When does the well (3 − r)²e^(−r) first bind in the s wave? Pointwise and averaged bounds

Take H = −∇² − g v(r) (ħ = 1, mass ½) in the continuum in three dimensions, with v(r) = (3 − r)²e^(−r). Bound states with ℓ = 0 appear at g = g₁, g₂, …. Write the radial function at zero energy as f/r, and bound g₁ by iterating from f₀ = 1. Compare the start 1 − e^(−3r), and the case of v multiplied by e^(−r).

Bounds are rounded outwards (lower ones down, upper ones up), and Temple's parameter ρ is rounded down. Errors and gaps come from the printed numbers.

Let h = Gf be the bounded solution of −h″ = v f with h(0) = 0. G has a positive kernel and eigenvalues 1/gⱼ, so g₁ lies between the extremes of f/Gf for any positive f (Collatz–Wielandt). Put fₙ₊₁ = Gfₙ.

v f₀ = (9 − 6r + r²)e^(−r)
f₁ = 3 − (3 − 2r + r²)e^(−r)
f₀/f₁ has its minimum 1/3 = 1/3 ≈ 0.33333 at r = ∞, and diverges at r = 0.
v f₁ = (27 − 18r + 3r²)e^(−r) − (27 − 36r + 24r² − 8r³ + r⁴)e^(−2r)
f₂ = 51/8 − (9 − 6r + 3r²)e^(−r) + (21/8 − 3r + 9r²/4 − r³ + r⁴/4)e^(−2r)
f₁/f₂ has its minimum 3/(51/8) = 8/17 ≈ 0.47059 at r = ∞, and has its maximum, from the slopes, 5/(27/4) = 20/27 ≈ 0.74074 at r = 0.
v f₂ = (459/8 − 153r/4 + 51r²/8)e^(−r) − (81 − 108r + 72r² − 24r³ + 3r⁴)e^(−2r) + (189/8 − 171r/4 + 327r²/8 − 51r³/2 + 21r⁴/2 − 5r⁵/2 + r⁶/4)e^(−3r)
f₃ = 71821/5832 − (153/8 − 51r/4 + 51r²/8)e^(−r) + (63/8 − 9r + 27r²/4 − 3r³ + 3r⁴/4)e^(−2r) − (6211/5832 − 1727r/972 + 365r²/216 − 175r³/162 + 14r⁴/27 − r⁵/6 + r⁶/36)e^(−3r)
f₂/f₃ has its minimum (51/8)/(71821/5832) = 37179/71821 ≈ 0.51766 at r = ∞, and has its maximum, from the slopes, (27/4)/(5879/486) = 6561/11758 ≈ 0.55800 at r = 0. Then f₄ is found in the same way, but not written out.

G is symmetric, so aᵢ₊ⱼ = ∫₀^∞ v fᵢ fⱼ dr depends only on i + j, and each aₖ/aₖ₊₁ is a Rayleigh quotient above g₁.
a₀ = 9 − 6 + 2 = 5
a₁ = 27 − 18 + 6 − 27/2 + 9 − 6 + 3 − 3/4 = 27/4 = 6.75, a₀/a₁ = 20/27 ≈ 0.7407407
a₂ = 5879/486 ≈ 12.09671, a₁/a₂ = 6561/11758 ≈ 0.5580031
a₃ = 14846197/663552 ≈ 22.37383, a₂/a₃ = 24080384/44538591 ≈ 0.5406634
a₄ ≈ 41.61475, a₃/a₄ ≈ 0.5376417

Temple's inequality needs a number ρ ≤ g₂. Here Tr G = ∫ r v dr = 3, so g₁ ≤ a₁/a₂ ≤ 0.5581 gives g₂ ≥ 1/(3 − 1/0.5581) ≥ 0.827. With ρ = 0.827, g₁ ≥ (ρaₖ₊₁ − aₖ)/(ρaₖ₊₂ − aₖ₊₁) if the numerator is positive, and k = 0 gives about 0.582250/3.25398. The row for fₙ gives the extremes of fₙ₋₁/fₙ, and then Temple's lower and Rayleigh's upper bound from the unrounded moments up to a₂ₙ, each pair with its relative gap.

iterate | least ratio | greatest | gap/g₁ | Temple | Rayleigh | gap/g₁
f₁ | 0.333 | none | open | 0.178 | 0.559 | 71%
f₂ | 0.470 | 0.741 | 50% | 0.5320 | 0.53765 | 1.1%
f₃ | 0.517 | 0.559 | 7.8% | 0.53662 | 0.536879 | 0.048%
f₄ | 0.5317 | 0.5407 | 1.7% | 0.536824 | 0.5368387 | 0.0027%

A validated node count gives 0.53683628 < g₁ < 0.53683629, and g₂ ≈ 2.223. Measured from the middle of that interval, the last step divided the least ratio's error by 3.9 and Rayleigh's by 18. Knowing g₂ ≥ 2.22 would raise Temple's bound at f₂ to 0.53667, and cut its error from 0.90% to 0.031%.

Starting instead from f₀ = 1 − e^(−3r):
v f₀ = (9 − 6r + r²)e^(−r) − (9 − 6r + r²)e^(−4r)
f₁ = 333/128 − (3 − 2r + r²)e^(−r) + (51/128 − 5r/16 + r²/16)e^(−4r)
f₀/f₁ has its minimum 1/(333/128) = 128/333 ≈ 0.38438 at r = ∞, and has its maximum, from the slopes, 3/(99/32) = 32/33 ≈ 0.96970 at r = 0.
v f₁ = (2997/128 − 999r/64 + 333r²/128)e^(−r) − (27 − 36r + 24r² − 8r³ + r⁴)e^(−2r) + (459/128 − 333r/64 + 363r²/128 − 11r³/16 + r⁴/16)e^(−5r)
f₂ = 52623/10000 − (999/128 − 333r/64 + 333r²/128)e^(−r) + (21/8 − 3r + 9r²/4 − r³ + r⁴/4)e^(−2r) − (6609/80000 − 27051r/200000 + 6723r²/80000 − 47r³/2000 + r⁴/400)e^(−5r)
f₁/f₂ has its minimum (333/128)/(52623/10000) = 23125/46776 ≈ 0.49438 at r = ∞, and has its maximum, from the slopes, (99/32)/(530613/100000) = 34375/58957 ≈ 0.58305 at r = 0.
a₀ = 9 − 6 + 2 − 9/2 + 3/4 − 1/16 + 9/7 − 6/49 + 2/343 = 12933/5488 ≈ 2.356596
a₁ ≈ 4.2447215, a₀/a₁ ≈ 0.5551828
a₂ ≈ 7.8503450, a₁/a₂ ≈ 0.5407051
So a₁/a₂ gives g₁ ≤ 0.5408, an error of 0.74% instead of 4.1%, and f₁/f₂ lies between 0.494 and 0.584, a gap of 17% instead of 50%.

For v multiplied by e^(−r), from f₀ = 1:
v f₀ = (9 − 6r + r²)e^(−2r)
f₁ = 9/8 − (9/8 − r + r²/4)e^(−2r)
f₀/f₁ has its minimum 1/(9/8) = 8/9 ≈ 0.88889 at r = ∞, and diverges at r = 0.
v f₁ = (81/8 − 27r/4 + 9r²/8)e^(−2r) − (81/8 − 63r/4 + 75r²/8 − 5r³/2 + r⁴/4)e^(−4r)
f₂ = 1959/2048 − (81/64 − 9r/8 + 9r²/32)e^(−2r) + (633/2048 − 141r/256 + 99r²/256 − r³/8 + r⁴/64)e^(−4r)
f₁/f₂ has its minimum (9/8)/(1959/2048) = 768/653 ≈ 1.1761 at r = ∞, and has its maximum, from the slopes, (13/4)/(957/512) = 1664/957 ≈ 1.7388 at r = 0.
a₀ = 9/2 − 3/2 + 1/4 = 13/4 = 3.25
a₁ = 81/16 − 27/16 + 9/32 − 81/32 + 63/64 − 75/256 + 15/256 − 3/512 = 957/512 ≈ 1.869141, a₀/a₁ = 1664/957 ≈ 1.738767
a₂ = 708319/497664 ≈ 1.423288, a₁/a₂ = 930204/708319 ≈ 1.313256
a₃ ≈ 1.1158233, a₂/a₃ ≈ 1.275549
a₄ ≈ 0.87875913, a₃/a₄ ≈ 1.269772
Tr G = 9/8 = 1.125 and g₁ ≤ a₁/a₂ ≤ 1.314 allow ρ = 2.74. Temple's quotient at f₂ is about 1.63407/1.29198, so the moments give 1.2647 ≤ g₁ ≤ 1.2698, while f₁/f₂ lies between 1.176 and 1.74. These gaps are 0.40% and 44% of the node count's g₁ ≈ 1.269.